The bottom of a frustrated band on an infinite decorated chain of four sites per cell

The operator cᵢ† puts a particle on site i. H is the sum of h over all shifts of the site numbers by multiples of 4. Enclose the lowest one-particle energy E₀ for
  (a) h = (2c₁†c₂ + 2c₂†c₃ − 2c₂†c₄ − c₂†c₅ + 2c₃†c₅ + 2c₃†c₆ − 2c₃†c₇ + 2c₃†c₈ + h.c.) − c₂†c₂ − c₃†c₃ − c₄†c₄
  (b) h = (c₁†c₂ + c₂†c₃ − c₂†c₄ + c₂†c₅ − c₃†c₅ − c₃†c₆ − c₃†c₇ − c₃†c₈ + h.c.) + c₁†c₁ + 2c₄†c₄
  (c) h = (−c₁†c₂ − 2c₂†c₃ − 2c₂†c₄ − 2c₂†c₅ − 2c₃†c₅ − 2c₃†c₆ − c₃†c₇ + 2c₃†c₈ + h.c.) + c₁†c₁ + 2c₂†c₂ + c₃†c₃ + c₄†c₄
  (d) h = (−c₁†c₂ − 2c₂†c₃ − 2c₂†c₄ − c₂†c₅ + 2c₃†c₅ + 2c₃†c₆ + 2c₃†c₇ + 2c₃†c₈ + h.c.) + 2c₁†c₁ + 2c₄†c₄

Bounds are rounded outwards (lower ones down, upper ones up). Percentages come from the rounded numbers as printed.

(a) For amplitudes that gain a phase z = exp(ik) per cell, H becomes
  [0, 2 − z⁻¹, 2z⁻¹, 0]
  [2 − z, −1, 2 + 2z⁻¹, −2]
  [2z, 2 + 2z, −1 − 2z − 2z⁻¹, 2z]
  [0, −2, 2z⁻¹, −1]
Making every hopping negative can only lower E₀, as replacing ψ by |ψ| shows. The least ratio Hψ/ψ of any positive ψ is then a lower bound (Barta). With all hoppings negative and z = 1, (3, 5, 7, 3) goes to (−29, −48, −67, −27), so E₀ ≥ −29/3 ≥ −9.67.

With the true signs, and x = cos k in [−1, 1], the leading minors of H + 8.7 are
  8.7
  4x + 61.99 ≥ 57.99, least at x = −1
  −16x² − 278.76x + 384.923 ≥ 90.163, least at x = 1
  −123.2x² − 2178.452x + 2356.7871 ≥ 55.1351, least at x = 1
The last is never negative and the others are positive, so by Sylvester's criterion E₀ ≥ −8.7. But det(H + 8.6) = −121.6x² − 2097.984x + 2200.7936 is −18.7904 at x = 1, so a level lies below −8.6.

Hence −8.7 ≤ E₀ ≤ −8.6, a gap of 1.3% of the upper bound's depth below the spectrum's mean (at −3/4). Numerically (uncertified) E₀ ≈ −8.6261, so the lower bound has 74% of the slack.

(b) Now H(z) is
  [1, 1 + z⁻¹, −z⁻¹, 0]
  [1 + z, 0, 1 − z⁻¹, −1]
  [−z, 1 − z, −z − z⁻¹, −z]
  [0, −1, −z⁻¹, 2]
With all hoppings negative and z = 1, (5, 7, 9, 3) goes to (−18, −31, −40, −10), so E₀ ≥ −40/9 ≥ −4.45.

With the true signs, the leading minors of H + 2.6 are
  3.6
  −2x + 7.36 ≥ 5.36, least at x = 1
  4x² − 12.72x + 9.336 ≥ 0.616, least at x = 1
  18.4x² − 40.112x + 22.0256 ≥ 0.3136, least at x = 1
So E₀ ≥ −2.6. But det(H + 2.5) = 18x² − 33.75x + 13.6875 is −2.1075 at x = 0.9, so a level lies below −2.5.

Hence −2.6 ≤ E₀ ≤ −2.5, a gap of 3.1% of the upper bound's depth below the spectrum's mean (at 3/4). Numerically E₀ ≈ −2.5884, so the upper bound has 88% of the slack.

(c) Now H(z) is
  [1, −1 − 2z⁻¹, −2z⁻¹, 0]
  [−1 − 2z, 2, −2 − 2z⁻¹, −2]
  [−2z, −2 − 2z, 1 − z − z⁻¹, 2z]
  [0, −2, 2z⁻¹, 1]
With all hoppings negative and z = 1, (4, 5, 6, 3) goes to (−23, −32, −40, −19), so E₀ ≥ −20/3 ≥ −6.67.

With the true signs, the leading minors of H + 5.6 are
  6.6
  −4x + 45.16 ≥ 41.16, least at x = 1
  8x² − 193.52x + 190.856 ≥ 5.336, least at x = 1
  52.8x² − 1070.832x + 1042.3696 ≥ 24.3376, least at x = 1
So E₀ ≥ −5.6. But det(H + 5.5) = 52x² − 1027.75x + 951.4375 is −24.3125 at x = 1, so a level lies below −5.5.

Hence −5.6 ≤ E₀ ≤ −5.5, a gap of 1.5% of the upper bound's depth below the spectrum's mean (at 5/4). Numerically E₀ ≈ −5.5510, so the upper bound has 51% of the slack.

(d) Now H(z) is
  [2, −1 − z⁻¹, 2z⁻¹, 0]
  [−1 − z, 0, −2 + 2z⁻¹, −2]
  [2z, −2 + 2z, 2z + 2z⁻¹, 2z]
  [0, −2, 2z⁻¹, 2]
With all hoppings negative and z = 1, (1, 2, 3, 1) goes to (−8, −16, −24, −8), so E₀ ≥ −8.

With the true signs, the leading minors of H + 7.6 are
  9.6
  −2x + 70.96 ≥ 68.96, least at x = 1
  −8x² + 345.44x + 432.096 ≥ 78.656, least at x = −1
  −76.8x² + 3308.224x + 3418.8416 ≥ 33.8176, least at x = −1
So E₀ ≥ −7.6. But det(H + 7.5) = −76x² + 3203x + 3213.0625 is −65.9375 at x = −1, so a level lies below −7.5.

Hence −7.6 ≤ E₀ ≤ −7.5, a gap of 1.2% of the upper bound's depth below the spectrum's mean (at 1). Numerically E₀ ≈ −7.5668, so the upper bound has 67% of the slack.